Critical couplings of the well (2 + r)/(1 + r)⁸, from Birman–Schwinger traces

In the continuum in three dimensions, H = −∇² − g v(r) (ħ = 1, mass ½), with v(r) = (2 + r)/(1 + r)⁸. Bound states with ℓ = 0 appear at couplings g₁ < g₂ < …. Bound the first two from the sums Tₙ = Σⱼ gⱼ⁻ⁿ, then repeat for v multiplied by 1/(1 + r)² and for v multiplied by r/(1 + r).

Bounds are rounded outwards (lower ones down, upper ones up). Percentages come from the printed numbers.

At zero energy the reduced radial function obeys f″ = −g v f. Starting from f(∞) = 1, it is regular when the Jost function D(g), its value at r = 0, vanishes. With y = 1 + r and f = Σ(−g)ⁿfₙ, f₀ = 1, the step from v fₙ to fₙ₊₁ turns y^(−p) into y^(2−p)/((p − 1)(p − 2)). With D = Σ(−g)ⁿdₙ:

v f₀ = 1/y⁷ + 1/y⁸
f₁ = 1/(30y⁵) + 1/(42y⁶)
d₁ = 1/30 + 1/42 = 2/35 ≈ 0.05714286
v f₁ = 1/(30y¹²) + 2/(35y¹³) + 1/(42y¹⁴)
f₂ = 1/(3300y¹⁰) + 1/(2310y¹¹) + 1/(6552y¹²)
d₂ = 1/3300 + 1/2310 + 1/6552 = 1601/1801800 ≈ 0.0008885559
d₃ ≈ 6.328009×10⁻⁶, d₄ ≈ 2.574293×10⁻⁸, d₅ ≈ 6.765463×10⁻¹¹, d₆ ≈ 1.242546×10⁻¹³

Decimals are shown rounded, and later steps use unrounded values. D is the determinant Π(1 − g/gⱼ) of a positive kernel, so T₁ = d₁, T₂ = d₁T₁ − 2d₂, and so on by Newton's identities:

T₂ = 4/1225 − 1601/900900 = 1877/1261260 ≈ 0.001488194
T₃ = 1877/22072050 − 1601/31531500 + 220967/11639628000 = 110437/2073970080 ≈ 0.00005324908
T₄ ≈ 3.042805×10⁻⁶ − 1.322344×10⁻⁶ + 3.616005×10⁻⁷ − 1.029717×10⁻⁷ ≈ 1.979090×10⁻⁶
T₅ ≈ 7.406060×10⁻⁸, T₆ ≈ 2.775273×10⁻⁹

Positivity means Tₙ^(−1/n) < g₁ < Tₙ₋₁/Tₙ. By Bonferroni's inequalities, the first zero of D cut off at order n is a lower bound for odd n and an upper one for even n. A validated node count gives 26.6761324 < g₁ < 26.6761325, and brackets give each printed bound's relative error, from the middle of that interval.

n | Tₙ^(−1/n) | Tₙ₋₁/Tₙ | zero at order n
1 | 17.5 (34%) | none | 17.5 (34%)
2 | 25.92 (2.8%) | 38.4 (44%) | none
3 | 26.580 (0.36%) | 28.0 (5.0%) | 26.15 (2.0%)
4 | 26.661 (0.057%) | 26.91 (0.88%) | 26.718 (0.16%)
5 | 26.6736 (0.0095%) | 26.723 (0.18%) | 26.6741 (0.0076%)
6 | 26.67569 (0.0017%) | 26.6859 (0.037%) | 26.676206 (0.00028%)

Four traces also define a 2×2 Ritz problem, (T₁ − gT₂)(T₃ − gT₄) = (T₂ − gT₃)², or g² − 308.2352g + 7541.370 = 0. Its roots G₁ ≈ 26.796 and G₂ ≈ 281.44 give g₁ ≤ 26.80, 1.9 times closer than T₃/T₄, and g₂ ≤ 282. Taking G₂⁻⁴ ≈ 1.59×10⁻¹⁰ out of T₄ raises that trace's bound from 26.66144 to g₁ ≥ 26.66197, which removes 3.6% of its error. Taking G₁⁻² ≈ 0.0013927 out of T₂ gives g₂ ≥ 102, which is 18% below the node count's g₂ ≈ 124.17.

For v multiplied by 1/(1 + r)²:
v f₀ = 1/y⁹ + 1/y¹⁰
f₁ = 1/(56y⁷) + 1/(72y⁸)
d₁ = 1/56 + 1/72 = 2/63 ≈ 0.03174603
v f₁ = 1/(56y¹⁶) + 2/(63y¹⁷) + 1/(72y¹⁸)
f₂ = 1/(11760y¹⁴) + 1/(7560y¹⁵) + 1/(19584y¹⁶)
d₂ = 1/11760 + 1/7560 + 1/19584 = 3863/14394240 ≈ 0.0002683712
d₃ = 12317/11949468300, d₄ ≈ 2.251980×10⁻⁹
T₂ = 4/3969 − 3863/7197120 = 1453/3084480 ≈ 0.0004710681
T₃ = 1453/97161120 − 3863/453418560 + 12317/3983156100 ≈ 9.527091×10⁻⁶
T₄ ≈ 3.024473×10⁻⁷ − 1.264211×10⁻⁷ + 3.272245×10⁻⁸ − 9.007921×10⁻⁹ ≈ 1.997407×10⁻⁷
Then g² − 557.1426g + 24215.79 = 0, so 47.303 ≤ g₁ ≤ 47.52 and, from T₂, 188 ≤ g₂ ≤ 510.

For v multiplied by r/(1 + r):
v f₀ = 1/y⁷ − 1/y⁹
f₁ = 1/(30y⁵) − 1/(56y⁷)
d₁ = 1/30 − 1/56 = 13/840 ≈ 0.01547619
v f₁ = 1/(30y¹²) − 43/(840y¹⁴) + 1/(56y¹⁶)
f₂ = 1/(3300y¹⁰) − 43/(131040y¹²) + 1/(11760y¹⁴)
d₂ = 1/3300 − 43/131040 + 1/11760 = 3023/50450400 ≈ 0.00005992024
d₃ ≈ 1.032193×10⁻⁷, d₄ ≈ 1.000980×10⁻¹⁰
T₂ = 169/705600 − 3023/25225200 = 23/192192 ≈ 0.0001196720
T₃ = 23/12418560 − 3023/3259872000 + 2119331/6844101264000 = 45977/37246809600 ≈ 1.234388×10⁻⁶
T₄ ≈ 1.9103618×10⁻⁸ − 7.170774×10⁻⁹ + 1.597442×10⁻⁹ − 4.00392×10⁻¹⁰ ≈ 1.312989×10⁻⁸
Then g² − 1166.317g + 100535.1 = 0, so 93.420 ≤ g₁ ≤ 93.74 and, from T₂, 413 ≤ g₂ ≤ 1073.

In these two cases node counts give g₁ ≈ 47.325 and 93.450, and g₂ ≈ 227.47 and 493.07, so g₂/g₁ goes from 4.65 to 4.81 and 5.28. Bargmann's 1/T₁ now falls short of g₁ by 33% and 31%, and T₂^(−1/2) by 2.6% and 2.2%.